Ising model on the rectangular lattice, with J₁, J₂, J₄ and Y

The infinite rectangular lattice consists of the integer points (x, y), with metric R² = x² + 2y². Each site has a spin σ = ±1, and H = Σ J σᵢσⱼ + Σ Y σᵢσⱼσₖσₗ, counting each pair once, with couplings labelled by symmetry class. Y acts on every image of the rectangle (0,0), (1,0), (0,1), (1,1) (1 per site).

class | R² | example | pairs per site
1 | 1 | (0,0) to (1,0) | 1
2 | 2 | (0,0) to (0,1) | 1
4 | 4 | (0,0) to (2,0) | 1

Bound the ground-state energy per site, E₀, for (J₁, J₂, J₄, Y) = (2, 1, 2, 1), (−6, 5, 6, 1) and (−4, −3, 4, 1).

With spatial averages C = ⟨σᵢσⱼ⟩ and U = ⟨σᵢσⱼσₖσₗ⟩, the energy per site is E = J₁C₁ + J₂C₂ + J₄C₄ + YU. An inequality that holds in every state of a small cluster can be averaged over all the cluster's symmetry images. That makes it a linear constraint on these moments in any configuration, periodic or not. Below, a, b, c, … are the values on a cluster's sites, in order, and brackets give the classes of their pairs. Each step adds a constraint that the last optimum violates, and minimizes E again. The steps were picked from a wider search, with the final certificate known.

For (2, 1, 2, 1), E = 2C₁ + C₂ + 2C₄ + U. Term by term, E ≥ −6 at the moments (C₁, C₂, C₄, U) = (−1, −1, −1, −1).
On the straight row a (0,0), b (1,0), c (2,0) [ab, bc in class 1; ac in 4], ⟨(a+b+c)²⟩ = 3 + 4C₁ + 2C₄ ≥ 1, as the sum is odd, so L₁ = 1 + 2C₁ + C₄ ≥ 0. It was −2 at the last optimum; now linear programming gives E ≥ −4 at (0, −1, −1, −1).
On the rectangle a (0,0), b (1,0), c (0,1), d (1,1), add these lines, whose means follow the arrows:
  ac + bd → 2C₂
  abcd → U
Over 2⁴ states the least sum is −1, so L₂ = 1 + 2C₂ + U ≥ 0. It was −2; now E ≥ −3 at (0, 0, −1, −1).
The certificate is E + 3 = L₁ + (1/2)L₂ + (1 + C₄) + (1/2)(1 + U), in which no term is negative. From above, a search of periodic cells suggests σ = −1 only where x − y ≡ 0, 1 mod 4 (4-site cell). Per cell 2 of 4, 2 of 4 and 4 of 4 pairs are antiparallel, which matches the optimum, so E₀ = −3.
Relative to the ordering energy (a uniformly random configuration’s energy minus this one’s), 3, the gap went 100%, 33%, 0, and dropping one constraint reopens it to 67% (L₁) or 33% (L₂). For general couplings the multipliers are J₁/2 on L₁, J₂/2 on L₂, (2J₄ − J₁)/2 on (1 + C₄) and (2Y − J₂)/2 on (1 + U). Varying Y alone, the proof holds for Y ≥ 1/2. Below 1/2 the structure is beaten by σ = −1 only where x + 2y ≡ 0, 1 mod 4 (4-site cell), with moments (0, −1, −1, 1).

For (−6, 5, 6, 1), E = −6C₁ + 5C₂ + 6C₄ + U. With L₁ and L₂, E ≥ −16 at (1, −1, −1, 1).
On the sites of L₁, (a−b+c)² ≥ 1 gives L₃ = 1 − 2C₁ + C₄ ≥ 0. It was −2; now E ≥ −10 at (0, −1, −1, 1).
The certificate is E + 10 = L₂ + 3L₃ + 3(1 + C₂) + 3(1 + C₄). Take σ = −1 only where x + 2y ≡ 0, 1 mod 4 (4-site cell). Per cell 2 of 4, 4 of 4 and 4 of 4 pairs are antiparallel, which matches the optimum, so E₀ = −10.
Relative to the ordering energy, 10, the gap went 60%, 0, and dropping one constraint reopens it to 20% (L₂) or 60% (L₃). The simpler choice of σ = −1 only where y ≡ 0 mod 2 (2-site cell) has moments (1, −1, 1, 1), so the certificate's nonzero term is 1 + C₄ = 2, and it lies 3·2 = 6 above the lower bound.

For (−4, −3, 4, 1), E = −4C₁ − 3C₂ + 4C₄ + U. With L₁ to L₃, E ≥ −8 at (0, 1, −1, −1).
On the sites of L₂, add:
  −(ac + bd) → −2C₂
  abcd → U
Over 2⁴ states the least sum is −1, so L₄ = 1 − 2C₂ + U ≥ 0. It was −2; now E ≥ −6 at (0, 1, −1, 1).
The certificate is E + 6 = 2L₃ + L₄ + (1 − C₂) + 2(1 + C₄). Take σ = −1 only where x ≡ 0, 1 mod 4 (4-site cell). Per cell 2 of 4, 0 of 4 and 4 of 4 pairs are antiparallel, which matches the optimum, so E₀ = −6.
Relative to the ordering energy, 6, the gap went 33%, 0, and dropping one constraint reopens it to 67% (L₃) or 33% (L₄). As C₁ = −(1/2)L₃ + (1/2)(1 + C₄), any configuration within ε of E₀ has −(1/4)ε ≤ C₁ ≤ (1/4)ε.

The searches whose results were kept took 0.4 s.